Ising model on the close-packed bilayer, with J₁, J₁′, J₃, J₃′, J₄ and J₅

The infinite close-packed bilayer consists of the integer points (x, y, z) with z = 0 or 1 and x − y ≡ z mod 3, with metric R² = x² + xy + y² + 2z². Each site has a spin σ = ±1, and H = Σ J σᵢσⱼ, counting each pair once, with couplings labelled by symmetry class.

class | R² | example | pairs per site
1 | 3 | (0,0,0) to (1,1,0), Δz = 0 | 3
1′ | 3 | (0,0,0) to (1,0,1), Δz = ±1 | 3/2
3 | 9 | (0,0,0) to (3,0,0), Δz = 0 | 3
3′ | 9 | (0,0,0) to (2,1,1), Δz = ±1 | 3
4 | 12 | (0,0,0) to (2,2,0) | 3
5 | 15 | (0,0,0) to (1,3,1) | 3

Bound the ground-state energy per site, E₀, for (J₁, J₁′, J₃, J₃′, J₄, J₅) = (−8, 3, 1, 1, 2, −2), (5, 4, 2, −4, 3, −1) and (5, −5, 2, 4, 3, 5).

With spatial averages C = ⟨σᵢσⱼ⟩, the energy per site is E = 3J₁C₁ + (3/2)J₁′C₁′ + 3J₃C₃ + 3J₃′C₃′ + 3J₄C₄ + 3J₅C₅. An inequality that holds in every state of a small cluster can be averaged over all the cluster's symmetry images. That makes it a linear constraint on these moments in any configuration, periodic or not. Below, a, b, c, … are the values on a cluster's sites, in order, and brackets give the classes of their pairs. Each step adds a constraint that the last optimum violates, and minimizes E again. The steps were picked from a wider search, with the final certificate known.

For (−8, 3, 1, 1, 2, −2), E = −24C₁ + (9/2)C₁′ + 3C₃ + 3C₃′ + 6C₄ − 6C₅. Term by term, E ≥ −93/2 at the moments (C₁, C₁′, C₃, C₃′, C₄, C₅) = (1, −1, −1, −1, −1, 1).
On the straight row a (0,0,0), b (1,1,0), c (2,2,0) [ab, bc in class 1; ac in 4], ⟨(a−b+c)²⟩ = 3 − 4C₁ + 2C₄ ≥ 1, as the sum is odd, so L₁ = 1 − 2C₁ + C₄ ≥ 0. It was −2 at the last optimum; now linear programming gives E ≥ −69/2 at (1, −1, −1, −1, 1, 1).
On the triangle a (0,0,0), b (3,0,0), c (1,1,0) [ac, bc in 1; ab in 3], (a+b−c)² ≥ 1 gives L₂ = 1 − 2C₁ + C₃ ≥ 0. It was −2; now E ≥ −57/2 at (1, −1, 1, −1, 1, 1).
On (3,0,0), (1,1,0), (0,−1,1) [ab in 1; bc in 3′; ac in 5], (b+c−a)² ≥ 1 gives L₃ = 1 − C₁ + C₃′ − C₅ ≥ 0. It was −2; now E ≥ −45/2 at (1, −1, 1, 1, 1, 1).
On (0,0,0), (1,1,0), (0,−1,1) [ab in 1; ac in 1′; bc in 3′], (a−b+c)² ≥ 1 gives L₄ = 1 − C₁ + C₁′ − C₃′ ≥ 0. It was −2; now E ≥ −39/2 at (0, −1, −1, 0, −1, 1).
On (0,0,0), (0,3,0), (1,0,1) [ac in 1′; ab in 3; bc in 3′], (a+b+c)² ≥ 1 gives L₅ = 1 + C₁′ + C₃ + C₃′ ≥ 0. It was −1; now E ≥ −183/10 at (1/5, −3/5, −3/5, 1/5, −3/5, 1).
On (1,−2,0), (3,0,0), (0,2,1) [bc in 3′; ab in 4; ac in 5], (a+b−c)² ≥ 1 gives L₆ = 1 − C₃′ + C₄ − C₅ ≥ 0. It was −4/5; now E ≥ −18 at (1/3, −2/3, −1/3, 0, −1/3, 2/3).
The certificate is E + 18 = (45/8)L₁ + (15/8)L₂ + (45/8)L₃ + (27/8)L₄ + (9/8)L₅ + (3/8)L₆, in which no term is negative. From above, a search of periodic cells suggests σ = −1 only where x − y + z ≡ 0, 1 mod 4 (8-site cell). Per cell 8 of 24, 10 of 12, 16 of 24, 12 of 24, 16 of 24 and 4 of 24 pairs are antiparallel, which matches the optimum, so E₀ = −18.
Relative to the ordering energy (a uniformly random configuration’s energy minus this one’s), 18, the gap went 158%, 92%, 58%, 25%, 8.3%, 1.7%, 0, and dropping one constraint reopens it to 58% (L₁), 17% (L₂), 58% (L₃), 25% (L₄), 5.0% (L₅) or 1.7% (L₆). For general couplings the multipliers are (J₁′ + 6J₃′ + 16J₄ + 10J₅ − 4J₁ − 8J₃)/8 on L₁, (16J₃ − 4J₁ − 5J₁′ − 6J₃′ − 8J₄ − 2J₅)/8 on L₂, (J₁′ + 6J₃′ − 4J₁ − 8J₃ − 8J₄ − 14J₅)/8 on L₃, (7J₁′ − 4J₁ − 8J₃ − 6J₃′ − 8J₄ − 2J₅)/8 on L₄, (4J₁ + 5J₁′ + 8J₃ + 6J₃′ + 8J₄ + 2J₅)/8 on L₅ and (4J₁ − J₁′ + 8J₃ − 6J₃′ + 8J₄ − 10J₅)/8 on L₆. Varying J₄ alone, the proof holds for 13/8 ≤ J₄ ≤ 31/8. Below 13/8 the structure is beaten by σ = −1 only where z ≡ 0 mod 2 (2-site cell), with moments (1, −1, 1, −1, 1, −1).

For (5, 4, 2, −4, 3, −1), E = 15C₁ + 6C₁′ + 6C₃ − 12C₃′ + 9C₄ − 3C₅. With L₁ to L₆, E ≥ −45 at (−1, −1, −1, 1, −1, −1).
On (0,0,0), (−1,2,0), (2,1,1) [ab in 1; ac, bc in 3′], (a+b−c)² ≥ 1 gives L₇ = 1 + C₁ − 2C₃′ ≥ 0. It was −2; now E ≥ −30 at (−1, −1, 0, 0, −1, 0).
On (0,0,0), (2,2,0), (−2,4,0) [all pairs in class 4], (a+b+c)² ≥ 1 gives L₈ = 1 + 3C₄ ≥ 0. It was −2; now E ≥ −26 at (−1, −1, 0, 0, −1/3, 2/3).
On (0,0,0), (1,1,0), (1,0,1) [ab in 1; ac, bc in 1′], (a+b+c)² ≥ 1 gives L₉ = 1 + C₁ + 2C₁′ ≥ 0. It was −2, but (−1, 0, −1, 0, −1/3, 2/3) still reaches −26.
On (0,0,0), (3,0,0), (0,3,0) [all pairs in class 3], (a+b+c)² ≥ 1 gives L₁₀ = 1 + 3C₃ ≥ 0. It was −2; now E ≥ −22 at (−1, 0, −1/3, 0, −1/3, 2/3).
On (0,0,0), (1,1,0), (−1,2,0) [all pairs in class 1], (a+b+c)² ≥ 1 gives L₁₁ = 1 + 3C₁ ≥ 0. It was −2; now E ≥ −17 at (−1/3, −1/3, −1/3, 1/3, −1/3, 1/3).
On a (1,−2,0), b (2,−1,0), c (3,0,0), d (−1,1,1), e (0,2,1) [ab, bc, de in 1; ad, bd, be, ce in 3′; ac in 4; ae, cd in 5], ⟨(a+b+c−d−e)²⟩ = 5 + 6C₁ − 8C₃′ + 2C₄ − 4C₅ ≥ 1, so L₁₂ = 2 + 3C₁ − 4C₃′ + C₄ − 2C₅ ≥ 0. It was −4/3; now E ≥ −15 at (−1/3, −1/3, −1/3, 1/3, −1/3, −1/3).
On a (0,0,0), b (3,0,0), c (−1,2,0), d (2,2,0), e (−1,1,1) [ac, bd in 1; ae, ce in 1′; ab, cd in 3; ad, bc in 4; be, de in 5], ⟨(a+b+c+d+e)²⟩ = 5 + 4C₁ + 4C₁′ + 4C₃ + 4C₄ + 4C₅ ≥ 1, so L₁₃ = 1 + C₁ + C₁′ + C₃ + C₄ + C₅ ≥ 0. It was −2/3; now E ≥ −13 at (−1/3, −1/3, −1/3, 0, −1/3, 1/3).
On a (2,−1,0), b (0,0,0), c (3,0,0), d (2,2,0), e (0,3,0) [ab, ac, cd, de in 1; ad, bc, be, ce in 3; ae, bd in 4], ⟨(a+b+c+d+e)²⟩ = 5 + 8C₁ + 8C₃ + 4C₄ ≥ 1, so L₁₄ = 1 + 2C₁ + 2C₃ + C₄ ≥ 0. It was −2/3; now E ≥ −25/2 at (0, −1/2, −1/3, 1/3, −1/3, 1/6).
The certificate is E + 25/2 = (3/4)L₈ + (3/2)L₉ + (1/2)L₁₀ + 3L₁₂ + 3L₁₃ + (3/4)L₁₄. Take σ = −1 only where 4x + 3y − z ≡ 0, 1, 2, 3 mod 8 (16-site cell). Per cell 24 of 48, 18 of 24, 32 of 48, 16 of 48, 32 of 48 and 20 of 48 pairs are antiparallel, which matches the optimum, so E₀ = −25/2.
Relative to the ordering energy, 25/2, the gap went 260%, 140%, 108%, 108%, 76%, 36%, 20%, 4.0%, 0, and dropping one constraint reopens it to 2.0% (L₈), 9.3% (L₉), 1.0% (L₁₀), 20% (L₁₂), 8.0% (L₁₃) or 4.0% (L₁₄). As C₁′ = −1/2 + (1/12)L₈ + (1/2)L₉ + (1/6)L₁₀ − (1/4)L₁₄, any configuration within ε of E₀ has −1/2 − (1/3)ε ≤ C₁′ ≤ −1/2 + (1/3)ε.

For (5, −5, 2, 4, 3, 5), E = 15C₁ − (15/2)C₁′ + 6C₃ + 12C₃′ + 9C₄ + 15C₅. With L₁ to L₁₄, E ≥ −85/2 at (−1/3, 1, 0, −1, −1/3, −1).
On the sites of L₆, (a+b+c)² ≥ 1 gives L₁₅ = 1 + C₃′ + C₄ + C₅ ≥ 0. It was −4/3; now E ≥ −65/2 at (−1/3, 1, −1/3, −1, 1, −1).
On (0,0,0), (3,0,0), (1,3,1) [ab in 3; bc in 3′; ac in 5], (a+b+c)² ≥ 1 gives L₁₆ = 1 + C₃ + C₃′ + C₅ ≥ 0. It was −4/3; now E ≥ −167/6 at (−1/3, 1, −1/9, 1/9, −1/9, −1).
On the sites of L₉, (a+b−c)² ≥ 1 gives L₁₇ = 1 + C₁ − 2C₁′ ≥ 0. It was −4/3; now E ≥ −45/2 at (−1/3, 1/3, 0, 0, 0, −1).
On (2,−1,0), (0,0,0), (1,3,1) [ab in 1; ac, bc in 5], (a+b+c)² ≥ 1 gives L₁₈ = 1 + C₁ + 2C₅ ≥ 0. It was −4/3; now E ≥ −125/6 at (−1/3, 1/3, −1/9, −5/9, −1/9, −1/3).
On a (2,−1,0), b (0,0,0), c (3,0,0), d (−1,2,0), e (2,2,0), f (0,3,0), g (3,−1,1), k (−1,1,1), l (1,3,1) [ab, ac, bd, ce, df, ef in 1; ag, bk, cg, dk, el, fl in 1′; ad, ae, bc, bf, cf, de in 3; ak, bg, cl, dl, eg, fk in 3′; af, be, cd, gk, gl, kl in 4; al, bl, ck, dg, ek, fg in 5], ⟨(a+b+c+d+e+f+g+k+l)²⟩ = 9 + 12C₁ + 12C₁′ + 12C₃ + 12C₃′ + 12C₄ + 12C₅ ≥ 1, so L₁₉ = 2 + 3C₁ + 3C₁′ + 3C₃ + 3C₃′ + 3C₄ + 3C₅ ≥ 0. It was −4/3; now E ≥ −39/2 at (−1/3, 1/3, 1/3, −1, 1/3, −1/3).
On (−2,1,0), (0,3,0), (1,0,1) [ac, bc in 3′; ab in 4], (a+b+c)² ≥ 1 gives L₂₀ = 1 + 2C₃′ + C₄ ≥ 0. It was −2/3; now E ≥ −181/10 at (−1/15, 7/15, −1/15, −7/15, −1/15, −7/15).
On a (1,−2,0), b (0,0,0), c (3,0,0), d (1,1,0), e (0,−1,1), f (1,0,1), g (−1,1,1), k (2,1,1), l (0,2,1), add these lines, whose means follow the arrows:
  ef + eg + fg + fk + fl + gl + kl → 7C₁
  −(bf + bg + df + dl) − 2(be + dk) → −8C₁′
  el + gk − (ad + bc) → 0, in class 3
  ag + cl → 2C₃′
  ac → C₄
  ak + al + ce + cg → 4C₅
  af + cf − (bl + dg) → 0, in a further class 2, with R² = 6
Over 2⁹ states the least sum is −6, so L₂₁ = 6 + 7C₁ − 8C₁′ + 2C₃′ + C₄ + 4C₅ ≥ 0. It was −16/15; now E ≥ −33/2 at (−1/63, 23/63, −1/63, −31/63, −1/63, −31/63).
The certificate is E + 33/2 = 3L₁₅ + (3/2)L₁₆ + (3/2)L₁₉ + (3/2)L₂₁. Take σ = −1 only where x + y ≡ 0, 1, 2 mod 6 (12-site cell). Per cell 16 of 36, 4 of 18, 24 of 36, 24 of 36, 24 of 36 and 24 of 36 pairs are antiparallel, and the moments are (1/9, 5/9, −1/3, −1/3, −1/3, −1/3), so E₀ = −33/2.
Relative to the ordering energy, 33/2, the gap went 158%, 97%, 69%, 36%, 26%, 18%, 9.7%, 0, and dropping one constraint reopens it to 4.7% (L₁₅), 4.7% (L₁₆), 13% (L₁₉) or 9.7% (L₂₁). The simpler choice of σ = −1 only where x − y − z ≡ 0, 1 mod 4 (8-site cell) has moments (1/3, 2/3, −1/3, 0, −1/3, −2/3), so the certificate's nonzero term is L₁₉ = 1, and it lies (3/2)·1 = 3/2 above the lower bound.

The searches whose results were kept took 1 s.